Consistent marginals for the spin-1 Heisenberg J₁–J₂ chain with single-ion anisotropy

Each site n ∈ ℤ has a spin Sₙ of length 1 (ħ = 1), and

H = Σₙ [Sₙ·Sₙ₊₁ + 0.5 Sₙ·Sₙ₊₂ + (Sᶻₙ)²].

Bound the ground-state energy per site, e, by requiring a cluster's density matrix to look translation invariant.

Gaps and percentages come from the printed, rounded numbers, unless stated otherwise.

On S₁…S₄, sharing each term equally among its copies gives

K = (1/3) (S₁·S₂ + S₂·S₃ + S₃·S₄) + (1/4) [S₁·S₃ + S₂·S₄ + (Sᶻ₁)² + (Sᶻ₂)² + (Sᶻ₃)² + (Sᶻ₄)²],

whose translates add up to H. The lowest sectors of K begin at −0.896 for total Sᶻ = 0 (19 states), −0.651 for ±1 (16) and −0.068 for ±2 (10). So e ≥ −0.896 (bounds are verified and rounded outwards). Averaged over translations, the true state has the same reduced density matrix (marginal) on S₁S₂S₃ and S₂S₃S₄, and minimizing ⟨K⟩ under that condition raises the bound to −0.657. To see what matters, each row below requires one more operator to have the same mean on all its copies in the cluster. Each was picked for its gain and simplicity, from up to 13 tried at that step.

operator | copies' means in the previous optimal density matrix | e ≥ | part of the full gain so far | lost if only this row is dropped (from unrounded values)
Sₙ·Sₙ₊₁ | −1.58, 0.71, −1.58 | −0.710 | 78% | 25%
(Sᶻₙ)² | 0.16, 0.28, 0.28, 0.16 | −0.683 | 89% | 9%
(Sₙ·Sₙ₊₁)² | 2.27, 2.61, 2.27 | −0.664 | 97% | 4%
(Sᶻₙ)²(Sᶻₙ₊₁)² | 0.161, 0.143, 0.161 | −0.661 | 98% | 1%

The multipliers of these conditions add terms that cancel between translates. Rounded, they give the certificate

K′ = 0.2 S₁·S₂ + 0.6 S₂·S₃ + 0.2 S₃·S₄ + 0.25 S₁·S₃ + 0.25 S₂·S₄ − 0.05 (Sᶻ₁)² + 0.55 (Sᶻ₂)² + 0.55 (Sᶻ₃)² − 0.05 (Sᶻ₄)² − 0.05 (S₁·S₂)² + 0.1 (S₂·S₃)² − 0.05 (S₃·S₄)² + 0.15 (Sᶻ₁)²(Sᶻ₂)² − 0.3 (Sᶻ₂)²(Sᶻ₃)² + 0.15 (Sᶻ₃)²(Sᶻ₄)².

The lowest sectors of K′ begin at −0.669 for total Sᶻ = 0, −0.660 for ±1 and −0.505 for ±2. So e ≥ −0.669. The last row's −0.661 uses the multipliers before rounding, and the full −0.657 uses all the conditions, in separate certificates.

Matrix-product states of bond dimension χ give e ≤ −0.507 (χ = 2), −0.576 (χ = 4) and −0.591 (χ = 8 to 32). The best product state found has −0.333, so the correlation energy is about 0.258. The table's three lower bounds impose no condition, equal means for the terms of H, and equal marginals. The gap from the third to −0.591 is given relative to the correlation energy.

cluster | states | no condition | terms of H | marginals | gap | time
S₁S₂S₃ | 27 | −5/6 | −5/6 | −5/6 | 94% | 0.3 s
S₁…S₄ | 81 | −0.896 | −0.683 | −0.657 | 26% | 0.07 s
S₁…S₅ | 243 | −0.740 | −0.638 | −0.609 | 7.0% | 0.2 s

Hence −0.609 ≤ e ≤ −0.591. The lower bound comes from the marginals on S₁…S₅, by a separate certificate that is not printed. On S₁…S₅, operators outside H close 62% of the gap left at −0.638.

uncertified mean | optimum on 4 spins | on 5 | trial state
Sₙ·Sₙ₊₁ | −0.685 | −0.746 | −0.821
Sₙ·Sₙ₊₂ | −0.586 | −0.299 | −0.031
(Sᶻₙ)² | 0.321 | 0.287 | 0.245
(Sₙ·Sₙ₊₁)² | 2.149 | 2.294 | 2.620
(Sᶻₙ)²(Sᶻₙ₊₁)² | 0.156 | 0.137 | 0.139

The optimum has entropy 0.84 bits on S₁…S₄ but 2.00 on S₁S₂S₃, a drop that no translation-invariant state can have. On S₁…S₅ the drop is 1.0 bits.

With coefficient g on O = (Sᶻₙ)², equal marginals within S₁…S₅ and freshly optimized trial states with χ ≤ 16 give:

g | e ≥ | e ≤ | product state | gap | ⟨O⟩ at the optimum | in the trial state
0.25 | −1.005 | −0.977 | −0.630 | 8.1% | 0.652 | 0.645
0.5 | −0.845 | −0.818 | −0.521 | 9.1% | 0.624 | 0.622
1 | −0.609 | −0.591 | −0.333 | 7.0% | 0.287 | 0.244
1.5 | −0.503 | −0.489 | −0.188 | 4.7% | 0.174 | 0.172
2 | −0.432 | −0.415 | −0.083 | 5.1% | 0.122 | 0.127